Sums of squares for a spin-½ chain with XYY, YIY and Z terms

Each site n ∈ ℤ has a spin ½, with Pauli matrices Xₙ, Yₙ, Zₙ, and

H = Σₙ [XₙYₙ₊₁Yₙ₊₂ + 2 YₙYₙ₊₂ − 0.5 Zₙ].

Bound the ground-state energy per site, e, by writing H as a constant plus squares.

Bounds are rounded outwards (lower ones down, upper ones up), but values after ≈ are rounded to the nearest. Gaps come from the printed numbers, unless stated otherwise.

Term by term, e ≥ −3.5. Anticommuting terms do better, with a term shared among its translates where that helps: (0.5X₁Y₂Y₃ + 2Y₁Y₃ + 0.5X₃Y₄Y₅ − 0.5Z₃)² = 4.75, so e ≥ −√4.75 ≥ −2.180.

A square A†A has a nonnegative mean, and a Pauli string's lies in [−1, 1]. Write ≃ for equality once summed over translates.
A = 9 − 2Z₃ + 8Y₁Y₃ + 2X₁Y₂Y₃ + 2X₃Y₄Y₅ has A†A = 157 − 36Z₃ + 144Y₁Y₃ + 36X₁Y₂Y₃ + 36X₃Y₄Y₅ ≃ 157 − 36Z₁ + 144Y₁Y₃ + 72X₁Y₂Y₃.
The summand of H is then ≃ (1/72) A†A − 157/72, so e ≥ −157/72 ≈ −2.1806. That does no better than the anticommuting sets.

Matrix-product states of bond dimension χ give e ≤ −2.140 (χ = 2), −2.1452 (χ = 4) and −2.1463 (χ = 8 to 32). The best product state found has −2.14084, which puts the correlation energy at about 0.00546. Gaps to −2.1463 below are fractions of that.

A semidefinite program finds the best squares built from all strings, of limited length, in a window of sites, with leftover terms of H bounded by their size:

most factors | most sites spanned | window | strings | e ≥ | gap | time
1 | 1 | 4 | 13 | −3.062 | 168× | 0.02 s
1 | 1 | 12 | 37 | −3.041 | 164× | 0.03 s
2 | 2 | 4 | 40 | −2.253 | 20× | 0.03 s
2 | 2 | 10 | 112 | −2.224 | 14× | 0.5 s
2 | 3 | 6 | 100 | −2.1554 | 167% | 0.3 s
3 | 3 | 4 | 112 | −2.247 | 18× | 0.2 s
3 | 3 | 6 | 208 | −2.1531 | 125% | 3 s
2 | 3 | 10 | 184 | −2.1524 | 112% | 3 s

So −2.1524 ≤ e ≤ −2.1463. The lower bound comes from the row (2, 3, 10), by a separate certificate that is not printed. The row (2, 3, 6) falls from −2.1554 to −2.188 when the squares may not use YₙYₙ₊₁ anywhere, −2.171 without ZₙYₙ₊₂, −2.166 without Xₙ, −2.160 without Yₙ, −2.157 without XₙYₙ₊₁, −2.1563 without YₙXₙ₊₁ and −2.1562 without Zₙ. Dropping the identity alone widens its unrounded gap by under 2%. Other strings, which it uses no more than these, were not tested.

uncertified mean | best row's optimum | trial state
XₙYₙ₊₁Yₙ₊₂ | −0.237 | −0.216
YₙYₙ₊₂ | −0.928 | −0.935
Zₙ | 0.121 | 0.119